Eight s and d bosons between the U(5), O(6) and SU(3) limits: the lowest L = 8 level

In the interacting boson model of a nucleus, eight bosons occupy one s and five d states. With n_d the number of d bosons, d̃_m = (−1)^m d_(−m) and T_k = [d† × d̃] coupled to rank k,
H = 30 n_d − Q·Q, Q = d†s + s†d̃ − 0.6 (√7/2) T₂,
in units of the quadrupole strength. Bound E, the lowest energy with angular momentum L = 8.

After allowing for any numerical error, bounds are rounded outwards (lower ones down, upper ones up), and gaps come from the printed numbers. In the pair matrices, diagonal elements are rounded down, and the others away from zero.

Q = 0.4 Q′ + 0.6 Q″ mixes generators of O(6) and SU(3), so Q·Q = 0.4 Q′·Q′ + 0.6 Q″·Q″ − 0.42 T₂·T₂. In the labels σ of O(6) and τ of O(5), Q′·Q′ = σ(σ + 4) − τ(τ + 3), while Q″·Q″ = C/2 − 3L(L + 1)/8 with the SU(3) Casimir C = λ² + μ² + λμ + 3λ + 3μ, and T₂·T₂ = [4n_d(n_d + 5) − 4τ(τ + 3) + L(L + 1)]/14. So at L = 8, H = f − 0.4 σ(σ + 4) − 0.3 C, with f = 30.6 n_d + 0.12 n_d² + 0.28 τ(τ + 3) + 18.36, and E is at least the sum of the parts' minima. This L allows τ = 4, 5, 6, 7, 8 with n_d = τ, τ + 2, …, and f is least at n_d = 4, τ = 4. With σ ≤ 8 and C ≤ 16·19 (at λ = 16, μ = 0), E ≥ 150.52 − 38.4 − 91.2 ≥ 20.92. The first two parts both conserve τ, and together are tridiagonal in n_d, since σ(σ + 4) = 8·12 − P†P with P = d̃·d̃ − s². At τ = 4 the diagonal is (116.92, 186.92, 264.28) and the off-diagonal −0.4·(√312, √120), with no eigenvalue below 116.21. Next, τ = 5 has none below 149.17, τ = 6 none below 183.65 and τ = 7 none below 219.64, nor does the remaining τ. So E ≥ 116.21 − 91.2 ≥ 25.01.

H is also a sum over 28 pairs, once one-body terms are shared among 7 partners. On the pair states (s², d²) of spin 0, (sd, d²) of spin 2 and d² of spin 4, the pair Hamiltonian, rounded so that its lowest eigenvalues can only fall, is [−1.4286, −4.4722; −4.4722, 6.8457], [1.3385, 2.245; 2.245, 8.3757] and 7.7457, with lowest eigenvalues ≥ −3.3838, 0.6833 and 7.7457. So E ≥ 28·(−3.3838) ≥ −94.75. Fixing ⟨L·L⟩ = 72 gives 7.45. That optimum is no state, since its unrounded moments give ⟨|d†s − s†d̃|²⟩ ≈ −7.9.

Squares of one-body operators can't be negative, so they can be subtracted from H first, as can any multiple of L·L − 72, which vanishes in this sector. The best choice, rounded, is O₁†·O₁ + 0.95 (L·L − 72), with O₁ = −0.43 d†s + 1.25 s†d̃ + 0.02 (√7/2) T₂. The pair matrices become [0.7501, −2.0684; −2.0684, 18.6119], [0.8643, 2.2144; 2.2144, 14.4436] and 0.5129, with lowest eigenvalues ≥ 0.5137, 0.5123 and 0.5129. So E ≥ 28·0.5123 ≥ 14.34. Unrounded, the bound is 14.37. Reoptimized, it falls to 7.45 without the squares of rank 2, while any other one kind can be left out to these digits.

The lowest L = 8 states of the three symmetry limits, and diagonalization (32 states), give upper bounds. The relaxations' moments are uncertified.
source | bound on E | ⟨n_d⟩ | ⟨n_d²⟩ | ⟨Q·Q⟩
U(5) vibrator | ≤ 59.33 | 4.00 | 16.00 | 60.68
O(6) γ-soft rotor | ≤ 65.51 | 4.67 | 22.75 | 74.49
SU(3) rotor | ≤ 81.43 | 5.78 | 34.60 | 91.91
diagonalization | ≤ 47.93 | 4.30 | 18.91 | 81.16
with squares (30 ms) | ≥ 14.37 | 2.39 | 18.16 | 57.39
pairs and L·L (20 ms) | ≥ 7.45 | 2.66 | 21.32 | 72.48
So 25.01 ≤ E ≤ 47.93, with the lower bound from the tridiagonal matrices. Relative to the quadrupole energy 81.16, the gaps are 33% for the separate Casimirs, 28% for the tridiagonal bound, 50% for pairs with ⟨L·L⟩ fixed and 41% with squares. Those last two fix only the mean of L·L, and mixing 9/34 of the true L = 16 level into the L = 0 one meets that at the energy (9/34)·216.88 + (25/34)·(−53.07) ≈ 18.39, which no positivity condition could exclude.

Two lower bounds and the upper bound, for even L up to 8:
L | tridiagonal | with squares | E ≤
0 | −108.81 | −53.72 | −53.07
2 | −81.01 | −48.12 | −34.99
4 | −49.39 | −34.93 | −12.02
6 | −14.03 | −14.10 | 15.73
8 | 25.01 | 14.37 | 47.93
E(2) − E(0) lies between 4.95 and 18.73, and the ratio [E(4) − E(0)]/[E(2) − E(0)] between 1.00 and 8.30.